TM gap above band 4 of a rectangular photonic crystal of round rods, with plane group p2gg

Light in the plane of an infinite crystal obeys −∇²E = (2πν)² εE, for the field perpendicular to the plane, where ν is 1 over the vacuum wavelength. The cell is spanned by perpendicular vectors of lengths 1 and 0.8. With centres in fractional coordinates, ε = 6 in discs of radius 0.06 centred at (0.15, 0.65), (0.35, 0.15), (0.65, 0.85) and (0.85, 0.35); and ε = 1 elsewhere. Bound max ν₄(k) and min ν₅(k) over the Brillouin zone.

Bounds, including that on |k|, are rounded outwards (lower ones down, upper ones up). So are the percentages that bound gap/midgap, which come from the printed bounds on ν.

Wave vectors are listed in the reciprocal basis, so exp(2πi G·r) is periodic for integers G = (h, j), and |G|² = h² + 1.5625j². The discs fill f = 4×π×0.06²/0.8 ≈ 0.05655 of the cell. So ε has mean 1.283 and Fourier coefficients 5 × f F S, where F = 2J₁(x)/x at x = 2π|G| × radius, and S is the mean of exp(−2πi G·r) over the centres. These are the first few, with each entry calculated from unrounded values:

G | G² | x | F | S | coefficient
(1, 0) | 1 | 0.38 | 0.982 | 0 | 0
(0, 1) | 1.5625 | 0.47 | 0.972 | 0 | 0
(1, 1) | 2.5625 | 0.60 | 0.955 | −0.345 | −0.093
(2, 0) | 4 | 0.75 | 0.931 | −0.309 | −0.081
(2, 1) | 5.5625 | 0.89 | 0.904 | 0.769 | 0.197
(0, 2) | 6.25 | 0.94 | 0.893 | −0.309 | −0.078
(1, 2) | 7.25 | 1.02 | 0.877 | −0.769 | −0.191

Write [g] for a function's matrix in the kept plane waves. Ritz's method, with [ε], gives upper bounds. By Cauchy–Schwarz, multiplication by a positive g is at least the operator that is [1/g]⁻¹ on those waves and 0 on the rest. Apply that to g = c − ε, with a constant c > 6. The omitted waves then decouple and see ε = c. So replacing [ε] by c − [1/g]⁻¹ gives lower bounds, so long as each omitted wave has |k + G|² ≥ cν².

Symmetry and time reversal leave 1/4 of the zone, a quadrilateral with corners Γ = (0, 0), X = (1/2, 0), Y = (0, 1/2) and S = (1/2, 1/2). There |k| ≤ 0.801, so c = (least omitted |G| − 0.801)²/1.35², rounded down, serves up to ν = 1.35. Where a coarse search puts the edges:

waves | next G² | c | ν₄ at X | ν₅ at (0, 3/8) | time
15 | 6.25 | 1.58 | ≤ 1.047, no lower bound | ≤ 1.136, no lower bound | 3 ms
47 | 18.0625 | 6.52 | [0.843, 1.006] | [1.030, 1.125] | 9 ms
133 | 55.0625 | 24 | [0.976, 0.989] | [1.1158, 1.1205] | 38 ms
353 | 140.5625 | 67 | [0.9837, 0.9865] | [1.11880, 1.11960] | 0.4 s

With 353 waves, the symmetry points and corners have:

k | vacuum ν² | ν₄ | ν₅
Γ | 0, 1 (×2), 25/16 (×2) | [0.969, 0.973] | [1.138, 1.140]
X | 1/4 (×2), 29/16 (×4) | [0.983, 0.987] | [1.266, 1.268]
Y | 0.39 (×2), 1.39 (×4) | [0.906, 0.909] | [1.132, 1.133]
S | 0.64 (×4), 2.64 (×4) | [0.714, 0.716] | [1.264, 1.267]

The quadratic form is convex in k. So on a triangle, the top Ritz value in the centre's four lowest states is greatest at a corner, and bounds ν₄ from above. Five triangles give ν₄ ≤ 1.0490:

corners | its ν there
Γ, Y, (1/4, 1/4) | 1.0490, 0.9752, 0.9868
Γ, X, (1/4, 1/4) | 0.9992, 1.0370, 0.9811
(1/4, 1/4), Y, S | 0.9673, 0.9785, 0.7475
(1/4, 1/4), X, (1/2, 1/4) | 0.9527, 1.0486, 0.9059
(1/4, 1/4), (1/2, 1/4), S | 0.9782, 0.8925, 0.7305

For ν₅, take the lower-bound form, replace it by its tangent in k at the centre, and add a large penalty, of rank four, on its own four lowest states there. The least eigenvalue is then at most ν₅², and concave in k, so it's least at a corner. Five triangles give ν₅ ≥ 1.0510:

corners | its ν there
Γ, (0, 1/4), (1/4, 1/4) | 1.0892, 1.1239, 1.1185
Γ, X, (1/4, 1/4) | 1.0686, 1.2201, 1.1425
(0, 1/4), Y, (1/4, 1/4) | 1.1150, 1.0754, 1.1441
(1/4, 1/4), Y, S | 1.1486, 1.0510, 1.2287
(1/4, 1/4), X, S | 1.1563, 1.1740, 1.2127

Now bisect the worst cell repeatedly, each half keeping its parent's bound if that is better.

triangles | max ν₄ ≤ | min ν₅ ≥ | gap/midgap ≥ | time
2 + 2 | 1.0924 | 0.9890 | not proved | 0.2 s
5 + 5 | 1.0490 | 1.0510 | 0.1% | 0.6 s
20 + 20 | 0.9968 | 1.1139 | 11.0% | 2.6 s
80 + 80 | 0.9867 | 1.1181 | 12.4% | 10 s

So 0.9867 < ν < 1.1181 has no TM mode. Conversely ν₄ ≥ 0.9837 at X and ν₅ ≤ 1.1190 at (0, 13/32), which encloses both edges and limits the ratio to 12.9%. Before rounding, the cutoff's uncertainty in those two levels makes up 91% of the enclosures' combined width. Those two Ritz states hold 66% and 13% of their electric energy where ε = 6.

TE modes fill this gap: band 4 runs from below 0.779 at S to above 1.233 at X.

With 147 waves and other sizes:

radius | max ν₄ | min ν₅
0.045 | [1.084, 1.110] | [1.142, 1.149]
0.055 | [1.006, 1.026] | [1.123, 1.133]
0.065 | [0.937, 0.953] | [1.102, 1.109]
0.075 | [0.877, 0.892] | [1.079, 1.086]

Raising ε anywhere lowers every frequency, so 1.026 < ν < 1.102 stays free of TM modes even if each radius errs independently by up to 0.005.